Glauber dynamics of the Ising antiferromagnet on the anisotropic honeycomb lattice

Every site of the anisotropic honeycomb lattice (each site has 2 zigzag bonds and 1 vertical bond) has a spin + or −. A configuration's weight has a factor 1/3 per zigzag bond with equal spins and 1/2 per vertical bond with equal spins. At rate 1 each site is redrawn given the rest. Bound the generator's least nonzero decay rate Δ, for all large periodic systems whose sides are multiples of 6 cells.

All bounds and ranges are rounded outwards (lower limits down, upper ones up). The percentage width comes from the printed bounds.

Dobrushin's bound. A one-site difference between two coupled copies heals at rate 1. It spreads to a neighbour no faster than its influence, the total variation by which it changes that neighbour's law. So Δ ≥ 1 − Σ influence. Throughout, outside neighbours are treated as independent, even if shared or adjacent, which only adds cases. A site's law, as one neighbour (the partner) changes, with one row for each value of its odds:
other neighbours | odds +:− without the partner | P(+) if the partner is +, − | influence
zigzag bond:
zigzag +, vertical + | 1:6 | 1/19, 1/3 | 16/57
zigzag +, vertical − | 2:3 | 2/11, 2/3 | 16/33
zigzag −, vertical + | 3:2 | 1/3, 9/11 | 16/33
zigzag −, vertical − | 6:1 | 2/3, 18/19 | 16/57
vertical bond:
zigzag ++ | 1:9 | 1/19, 2/11 | 27/209
zigzag +− | 1:1 | 1/3, 2/3 | 1/3
zigzag −− | 9:1 | 9/11, 18/19 | 27/209
Here 1 − (2·16/33 + 1·1/3) is −10/33, so it fails.

Pairs. Minus the generator is a sum H of projectors hₓ = 1 − (conditional average over site x), which commute unless adjacent, so H² ≥ H + Σ{h,h′} over bonds. Also {h,h′} ≥ −c(h + h′), with c the two sites' maximal correlation given the rest. The largest distinct values:
bond | their odds without each other | joint weights | c²
zigzag | 2:3, 2:3 | [[4,18], [18,9]] | 288²/(22·27·22·27) = 256/1089
vertical | 1:1, 1:1 | [[1,2], [2,1]] | 3²/(3·3·3·3) = 1/9
So the largest c on each bond equals the largest influence, and this gains nothing on Dobrushin.

Clusters. A semidefinite program shares the products in H² among the bonds and the connected sets of k sites, so that each set's Σb{h,h′} + Σah is ≥ 0 for every boundary. Then Δ ≥ 1 − Σa, summed over the sets that contain a site.
k | shapes | boundary cases | Δ ≥ (each a constant) | Δ ≥ (each a depends on the neighbours) | unknowns in the latter | seconds
2 | 2 | 16 | fails (≈ −0.30) | fails (≈ −0.089) | 14 | 0.01
3 | 2 | 60 | fails (≈ −0.12) | fails (≈ −0.028) | 55 | 0.06
4 | 5 | 187 | fails (≈ −0.055) | fails (≈ −0.0087) | 132 | 0.9
5 | 8 | 698 | fails (≈ −0.031) | 0.00413 | 345 | 24
Without the positive products of non-neighbours, k = 5 gives none.

Upper bound. Δ ≤ ⟨H²⟩/⟨H⟩ for any test function. Take Σεₓuₓ, with u = 1, −1 on +, − and ε alternating in sign. With dₓ = hₓuₓ, the ratio is 1 + 2Σ_bonds Re(ε*ε′)⟨dd′⟩/Σ_sites |ε|²⟨d²⟩. Each average lies between its extremes over all boundary conditions of a surrounding patch:
patch | ⟨d²⟩ | ⟨dd′⟩ zigzag | ⟨dd′⟩ vertical | Δ ≤
6 sites (0.01 s) | 0.346 to 0.687 | 0.111 to 0.28 | 0.056 to 0.183 | 0.596
10 sites (0.02 s) | 0.39 to 0.639 | 0.126 to 0.258 | 0.067 to 0.161 | 0.501
14 sites (0.03 s) | 0.423 to 0.584 | 0.143 to 0.239 | 0.075 to 0.148 | 0.382
20 sites (0.6 s) | 0.448 to 0.565 | 0.154 to 0.212 | 0.084 to 0.125 | 0.307
Per cell, the last is 1 + (−4·0.154 − 2·0.084)/(2·0.565). So 0.00413 ≤ Δ ≤ 0.307, a width of 99% of the upper bound.